²¹Ne in the d5/2–s1/2–d3/2 shell model with a Gaussian force

²¹Ne is modelled as two protons and three neutrons outside an inert ¹⁶O core, in the finite basis of the orbits 0d5/2, 1s1/2 and 0d3/2 at ε = 0, 0.9 and 5.1 MeV. They interact only through the force v exp(−r₁₂²/(0.8 b)²), for oscillator orbitals of length b, with v = −40, −40, 8 and 8 MeV in triplet-even, singlet-even, triplet-odd and singlet-odd states. Bound the ground-state energy E, the lowest of 1,935 levels.

Bounds are rounded outwards (lower ones down, upper ones up). Gaps come from the printed numbers.

Diagonal elements of the interaction V, in MeV:
d5/2–d5/2, J = 0…5: −2.22, −1.17, −0.57, −0.91, −0.28, −1.87
d5/2–s1/2, J = 2, 3: −0.59, −1.74 (T = 0) and −0.97, 0.17 (T = 1)
d5/2–d3/2, J = 1…4: −2.88, −1.48, −0.77, −1.87 (T = 0) and 0.29, −0.18, 0.12, −1.47 (T = 1)
s1/2–s1/2, J = 0, 1: −2.06, −2.06
s1/2–d3/2, J = 1, 2: −1.74, −0.97 (T = 0) and 0.17, −0.59 (T = 1)
d3/2–d3/2, J = 0…3: −1.38, −1.04, −0.32, −1.54
Between J = 0 pairs in d5/2, s1/2, d3/2, V ≈ [−2.22, −0.76, −2.05; −0.76, −2.06, −0.62; −2.05, −0.62, −1.38].

Average over all determinants of protons (d5/2)², neutrons (d5/2)³. Pair counts times means of the unrounded V, isospin 0 then 1, are 3.5·(−1.448) + 6.5·(−0.504) for d5/2–d5/2. With Σε = 0, this centroid gives E ≤ −8.34.

H is the sum over 10 pairs of V + (ε₁ + ε₂)/4, whose lowest eigenvalues, with their (J, T), are at least −3.633 (0, 1), −3.496 (1, 0), −2.290 (3, 0) and −1.936 (2, 1). So E ≥ 10·(−3.633) ≥ −36.33. By Sasaki's bound one pair state holds at most (5 − 1)/2 = 2 pairs, so filling the multiplets gives E ≥ 6·(−3.633) + 4·(−3.496) ≥ −35.79.

Minimizing ⟨H⟩ over two-body density matrices that obey necessary conditions gives a lower bound. Coupled to good angular momentum, the matrix has 63 entries, with ⟨T²⟩ ≥ 3/4. D, Q and G require ⟨O†O⟩ ≥ 0 for O = aa, a†a† and a†a, and T1 and T2 require ⟨O†O + OO†⟩ ≥ 0 for a†a†a† and a†a†a, in blocks labelled by the rank and isospin of O. Where a row's optimum clearly violates a block not yet imposed, one is named.
conditions | blocks, largest size | E ≥ | gap | violated eigenvalue | time
D | 10, 5 | −36.33 | 283% | G(1, 0): −0.82 | 30 ms
DQ | 20, 5 | −36.33 | 283% | G(1, 0): −0.82 | 50 ms
DG | 22, 8 | −19.70 | 55% | T2(5/2, 1/2): −0.088 | 70 ms
DQG | 32, 8 | −19.70 | 55% | T2(5/2, 1/2): −0.088 | 90 ms
+T1 | 45, 22 | −19.70 | 55% | T2(5/2, 1/2): −0.088 | 0.2 s
+T2 | 60, 66 | −18.32 | 37% | – | 2 s
From above, Hartree–Fock (0.2 s) gives −13.91 and diagonalization (1,935 states, 90 ms) gives −15.65. So −18.32 ≤ E ≤ −15.65 MeV, with the lower bound from the +T2 row, whose own certificate isn't printed. Gaps to that upper bound are shares of 7.31 MeV, the trial state's gain below the centroid.

In the trial state, the DQG certificate's squares make up its gap of 4.05 MeV (G 69%, D 31%). Of its 12 G blocks, these matter most. Listed, from unrounded values, are the lowest eigenvalue at the DQ optimum, the MeV lost if the block is dropped, its squares' value in the trial state, and the main transitions in its leading square.
block | eigenvalue | loss | value | transitions
(1, 0) | −0.82 | 4.5 | 0.81 | 51% d3/2→d5/2, 35% d3/2→d3/2, 8% s1/2→s1/2
(3, 0) | −0.82 | 0.65 | 0.91 | 50% d3/2→d5/2, 18% s1/2→d5/2, 16% d5/2→s1/2
(2, 0) | −0.75 | 0.61 | 0.34 | 54% d3/2→s1/2, 13% s1/2→d5/2, 10% d5/2→s1/2
(1, 1) | −0.09 | 0.50 | 0.75 | 51% d3/2→d5/2, 18% s1/2→s1/2, 16% d5/2→d5/2

The orbits' occupations (uncertified), and the number of pairs in the fullest J = 0 isotriplet, with I the total spin:
optimum | d5/2 | s1/2 | d3/2 | pairs | ⟨I²⟩
DQ | 3.29 | 0.91 | 0.81 | 10.00 | −97.4
DQG | 3.35 | 1.17 | 0.47 | 2.03 | 0.4
+T1 | 3.35 | 1.17 | 0.47 | 2.03 | 0.4
+T2 | 3.52 | 1.06 | 0.42 | 1.66 | 0.3
Hartree–Fock | 3.65 | 1.05 | 0.30 | 0.66 | 18.1
diagonalization | 3.75 | 0.92 | 0.33 | 1.27 | 8.8
The +T2 optimum is still no state, as an odd number of nucleons has ⟨I²⟩ ≥ 3/4.

Neighbouring nuclei, with the same H, have these two lower bounds and upper bound:
nucleus | DQG | +T2, proton number fixed exactly | E ≤
¹⁹Ne | −7.70 | −6.97 | −6.59
²⁰Ne | −14.77 | −14.12 | −13.91
²¹Ne | −19.70 | −17.64 | −15.65
²²Ne | −24.44 | −20.96 | −20.50
²³Ne | −29.00 | −24.13 | −22.05
For ²¹Ne itself, fixing the proton number sharpens the result to E ≥ −17.64 MeV. Removing a neutron from ²¹Ne changes E by 1.53 to 3.73 MeV. E(²⁰Ne) + E(²²Ne) − 2E(²¹Ne) is between −3.78 and 0.87, which leaves its sign open.